The 4fσ level of OB¹²⁺ at R = 2.5 bohr

An electron in ℝ³ has H = −½Δ − 8/r_A − 5/r_B in atomic units, with A and B fixed 2.5 apart. In ξ = (r_A+r_B)/2.5 and η = (r_B−r_A)/2.5, 4fσ has axial angular momentum m = 0, no node in ξ and 3 nodes in η. We enclose the 4fσ eigenvalue E.

Bounds are rounded outwards (lower ones down, upper ones up). Gaps and percentages come from the printed numbers, unless stated otherwise.

At R = 0 the level is the 4f state of charge 13, at −169/32. 1sσ, 2pσ, 3dσ and 4fσ never cross, so at large R they end at −32 (n = 1 on A), −25/2 (n = 1 on B), −8 (n = 2 on A) and −32/9 (n = 3 on A), 4fσ with parabolic numbers n₁ = 0, n₂ = 2.

With E = −(8/25)p², 2r_Ar_B(H−E) splits into
X = −∂(ξ²−1)∂ + p²(ξ²−1) − 32.5ξ on ξ > 1 and Y = −∂(1−η²)∂ + p²(1−η²) − 7.5η on |η| < 1.
Let α be X's lowest eigenvalue, and β Y's fourth. Both grow with p, and they cancel at the p of 4fσ. So any p and λ with α ≥ λ ≥ −β prove E ≥ −(8/25)p², and the reverse inequalities prove the reverse.

For a lower bound take p = 4.79 and λ = −25.8, and put ν = 32.5/2p = 1625/479 and x = 9.58(ξ−1). Expand in Laguerre functions, f = e^(−x/2) Σ cₖLₖ(x). X is the diagonal 19.16(k+1/2) − ν(ν−1) − 32.5, plus D†D with D = x d/dx + x/2 − 1146/479. D†D is a sum of squares that link neighbouring k. Dropping the squares that reach k ≥ 2 can only lower X + 25.8. It leaves a diagonal tail ≥ 33.0 and this form, exact in the proof and rounded here:
−5.236c₀² + 13.92c₁² + (2.392c₀ + c₁)².
Gaussian elimination, here and below on the exact form, gives the pivots 0.488 (c₀), 3.18 (c₁). Each negative one counts an eigenvalue under λ, and with no negative pivot, α ≥ −25.8.

On series Σ (2l+1)uₗPₗ(η) of Legendre polynomials, Y − 25.8 has the form Σ [(2l+1)(l²+l−33.3)uₗ² + 7.5(l+1)(uₗ−uₗ₊₁)² + 22.9441(l+1)(l+2)(uₗ−uₗ₊₂)²/(2l+3)]. Dropping the squares that reach l ≥ 9 leaves a tail ≥ 56.7 and this symmetric 9×9 band matrix:
l | diagonal | to l+1 | to l+2 | pivot
0 | −10.50 | −7.5 | −15.30 | −10.5
1 | −43.87 | −15 | −27.53 | −38.5
2 | −44.37 | −22.5 | −39.33 | −21.7
3 | −18.08 | −30 | −50.99 | 19.3
4 | 49.71 | −37.5 | −62.57 | 120
5 | 171.3 | −45 | −74.13 | 32.3
6 | 358.8 | −52.5 | −85.66 | 226
7 | 527.1 | −60 | – | 208
8 | 803.6 | – | – | 691
With 3 negative pivots, β ≥ 25.8 and E ≥ −(8/25)(4.79)² ≥ −7.35.

For an upper bound keep every square, but set the coefficients with k ≥ 2 or l ≥ 9 to zero, which can only raise α and β. At p = 4.75, λ = −25.7 and ν = 65/19, X + 25.7 gives
−5.583c₀² + 13.42c₁² + (2.421c₀ + c₁)² + (1.421c₁)²,
which is about −0.81 at (c₀, c₁) = (5, −1), so α < −25.7. Y − 25.7 gives Σ [(2l+1)(l²+l−33.2)uₗ² + 7.5(l+1)(uₗ−uₗ₊₁)² + 22.5625(l+1)(l+2)(uₗ−uₗ₊₂)²/(2l+3)]:
l | diagonal | to l+1 | to l+2 | pivot
0 | −10.66 | −7.5 | −15.04 | −10.7
1 | −44.03 | −15 | −27.08 | −38.7
2 | −44.78 | −22.5 | −38.68 | −23.0
3 | −18.69 | −30 | −50.14 | 16.6
4 | 48.91 | −37.5 | −61.53 | 113
5 | 170.3 | −45 | −72.89 | 11.0
6 | 357.7 | −52.5 | −84.23 | −15.6
7 | 623.0 | −60 | – | 13548
8 | 978.2 | – | – | 1004
With 4 negative pivots, β < 25.7 and E < −7.22.

Keeping N Laguerre and L Legendre terms, and tuning p, gives these bounds on E. The spreads are the distances between the two bounds on α, and on β, at the true p.
N | L | α spread | β spread | lower | upper | gap/(−E) | time
0 | 0 | – | – | −63.6 | none | – | 5 ms
2 | 5 | 0.05 | 5 | −11.3 | −6.8 | 62% | 10 ms
2 | 7 | 0.05 | 0.7 | −7.50 | −7.24 | 3.6% | 7 ms
2 | 9 | 0.05 | 0.02 | −7.291 | −7.270 | 0.29% | 7 ms
3 | 11 | 2×10⁻⁵ | 0.0001 | −7.272382 | −7.272339 | 0.00059% | 8 ms
4 | 13 | 2×10⁻⁸ | 3×10⁻⁷ | −7.27234236 | −7.27234224 | 1.7×10⁻⁶% | 8 ms
The first row, with no squares, solves 2p + 16.25/p − 264.0625/p² = 28. With long cuts but one whole group of squares omitted, the bound is −33.4 without p²(1−η²) (359% too low), −11.3 without 7.5(1−η) (55% too low) and −8.70 without D†D (20% too low).

Uncertified, the eigenfunctions of X and Y for 4fσ have ⟨ξ⟩ = 1.140, ⟨ξ²⟩ = 1.319, ⟨η⟩ = −0.227 and ⟨η²⟩ = 0.334. So ⟨1/r_A⟩ = (4/5)(1.140 − 0.227)/(1.319 − 0.334) = 0.742, ⟨1/r_B⟩ = (4/5)(1.140 + 0.227)/(1.319 − 0.334) = 1.11. Their unrounded values give ⟨−½Δ⟩ = 4.21 and, by the virial theorem, dE/dR = 1.2.

Changing the number of ξ nodes from 0, cuts that reach a gap of 0.01% before rounding give:
level | ξ, η nodes | p | N | L | E
4fσ | 0, 3 | 4.8 | 3 | 10 | [−7.2726, −7.2723]
5fσ | 1, 3 | 3.6 | 4 | 10 | [−4.2244, −4.2242]
6fσ | 2, 3 | 2.9 | 5 | 9 | [−2.7651, −2.7647]
7fσ | 3, 3 | 2.5 | 7 | 8 | [−1.9589, −1.9587]
8fσ | 4, 3 | 2.1 | 8 | 8 | [−1.4647, −1.4646]
Written as −169/(2(n−δ)²), their midpoints have the quantum defects δ ≈ 0.591, 0.527, 0.472, 0.432 and 0.404.